Anisotropic four-photon Rabi model with a Kerr term: which of two sectors lies lower

A doublet (σz = ±1, σ₊ = σ₋† = |↑⟩⟨↓|) couples to an untruncated oscillator a. In units of a's quantum,
H = a†a + 0.25σz + 0.1a†²a² + 0.03(a⁴σ₊ + a†⁴σ₋) + 0.01(a†⁴σ₊ + a⁴σ₋).
E₁ is the lowest energy among the states that H connects to |0,↓⟩ (no quanta), and E₂ the same for |0,↑⟩. Enclose E₂ − E₁.

Bounds are rounded outwards (lower ones down, upper ones up), and pivots are rounded down. Gaps come from the printed numbers.

First sector. a⁴σ₊ annihilates |0,↓⟩, and a†⁴σ₊ and a†⁴σ₋ alternately generate |0,↓⟩, |4,↑⟩, |8,↓⟩, |12,↑⟩, |16,↓⟩, …. In this chain d(n) = ⟨n|H|n⟩ and β(n) = ⟨n−1|H|n⟩², counting sites from 0.
|8j,↓⟩: d(2j) = 8j − 0.25 + 0.1(8j)(8j−1) = 6.4j² + 7.2j − 0.25, β(2j) = 0.0009(8j)(8j−1)(8j−2)(8j−3).
|8j+4,↑⟩: d(2j+1) = (8j+4) + 0.25 + 0.1(8j+4)(8j+3) = 6.4j² + 13.6j + 5.45, β(2j+1) = 0.0001(8j+4)(8j+3)(8j+2)(8j+1).
Thus d = −0.25, 5.45, 13.35, 25.45, 39.75, 58.25, 78.95, 103.85, … and β = 0, 0.0024, 1.512, 1.188, 39.312, 11.628, 229.5216, 49.14, ….

Second sector. a⁴σ₋ annihilates |0,↑⟩, and a†⁴σ₋ and a†⁴σ₊ alternately generate |0,↑⟩, |4,↓⟩, |8,↑⟩, |12,↓⟩, |16,↑⟩, ….
|8j,↑⟩: d(2j) = 8j + 0.25 + 0.1(8j)(8j−1) = 6.4j² + 7.2j + 0.25, β(2j) = 0.0001(8j)(8j−1)(8j−2)(8j−3).
|8j+4,↓⟩: d(2j+1) = (8j+4) − 0.25 + 0.1(8j+4)(8j+3) = 6.4j² + 13.6j + 4.95, β(2j+1) = 0.0009(8j+4)(8j+3)(8j+2)(8j+1).
Thus d = 0.25, 4.95, 13.85, 24.95, 40.25, 57.75, 79.45, 103.35, … and β = 0, 0.0216, 0.168, 10.692, 4.368, 104.652, 25.5024, 442.26, ….

In the first sector, ψ = (100, −1) has Σψ² = 10001 and Σdψ² = −2500 + 5.45 = −2494.55, and the links subtract 2(100√0.0024) ≥ 9, so ⟨H⟩ ≤ (−2494.55 − 9)/10001 ≤ −0.25. For any weight q > 0, a link can lower the energy by at most qψ(n)² + (β/q)ψ(n−1)², by a completed square. So H ≥ diag R, with R(n) = d(n) − q(n) − β(n+1)/q(n+1) and q(0) = 0. In the second sector, q(2j) = 0.08(8j)(8j−1) and q(2j+1) = 0.08(8j+4)(8j+3) give
R(2j) = 6.4j² + 7.2j + 0.25 − 0.08(8j)(8j−1) − 0.01125(8j+2)(8j+1) = 0.56j² + 7.57j + 0.2275,
R(2j+1) = 6.4j² + 13.6j + 4.95 − 0.08(8j+4)(8j+3) − 0.00125(8j+6)(8j+5) = 1.2j² + 9.01j + 3.9525.
Beyond site 3, R(n) ≥ R(4) = 17.6075 ≥ x = 0.244, so there the pivots of H − x, eliminated inwards by p(n) = d(n) − x − β(n+1)/p(n+1), are at least q(n). From q(4) = 19.2, rounding down:
p(3): 24.706 − 4.368/19.2 → 24.478
p(2): 13.606 − 10.692/24.478 → 13.169
p(1): 4.706 − 0.168/13.169 → 4.693
p(0): 0.006 − 0.0216/4.693 → 0.001
All are positive, so E₂ ≥ 0.244 > −0.25 ≥ E₁.

Conversely, for E₂, ψ = (50, −2) has Σψ² = 2504 and Σdψ² = 625 + 19.8 = 644.8, and the links subtract 2(100√0.0216) ≥ 29.3, so ⟨H⟩ ≤ (644.8 − 29.3)/2504 ≤ 0.246. For E₁, q(2j) = 0.08(8j)(8j−1) and q(2j+1) = 0.08(8j+4)(8j+3) give
R(2j) = 6.4j² + 7.2j − 0.25 − 0.08(8j)(8j−1) − 0.00125(8j+2)(8j+1) = 1.2j² + 7.81j − 0.2525,
R(2j+1) = 6.4j² + 13.6j + 5.45 − 0.08(8j+4)(8j+3) − 0.01125(8j+6)(8j+5) = 0.56j² + 8.13j + 4.1525.
Beyond site 3, R(n) ≥ R(4) = 20.1675 ≥ x = −0.252, and from q(4) = 19.2:
p(3): 25.702 − 39.312/19.2 → 23.654
p(2): 13.602 − 1.188/23.654 → 13.551
p(1): 5.702 − 1.512/13.551 → 5.59
p(0): 0.002 − 0.0024/5.59 → 0.001
Hence 0.494 ≤ E₂ − E₁ ≤ 0.246 + 0.252 = 0.498.

With more digits, and the two gaps' sum relative to the splitting of about 0.496:
last site kept | E₁ | E₂ | both gaps/splitting | decided | time
1 | [−0.250448, −0.250421] | [0.245371, 0.245409] | 1.3e-4 | yes | 9 ms
2 | [−0.250429467, −0.250429395] | [0.24539569, 0.24539667] | 2.1e-6 | yes | 10 ms
3 | [−0.2504294269, −0.2504294243] | [0.2453962676, 0.2453962715] | 1.3e-8 | yes | 10 ms
So 0.4958256919 ≤ E₂ − E₁ ≤ 0.4958256984 from the last row, against 0.5 without the coupling. The last row's upper states have ⟨a†a⟩ ≈ 3.12e-4 and ⟨σz⟩ ≈ −1.000, against ⟨a†a⟩ ≈ 0.00393 and ⟨σz⟩ ≈ 0.998 (uncertified).

With the couplings scaled by λ:
λ | E₂ − E₁
0.25 | [0.499, 0.500]
0.5 | [0.498, 0.499]
0.75 | [0.497, 0.498]
1 | [0.495, 0.496]
1.25 | [0.493, 0.494]
1.5 | [0.490, 0.491]
2 | [0.483, 0.484]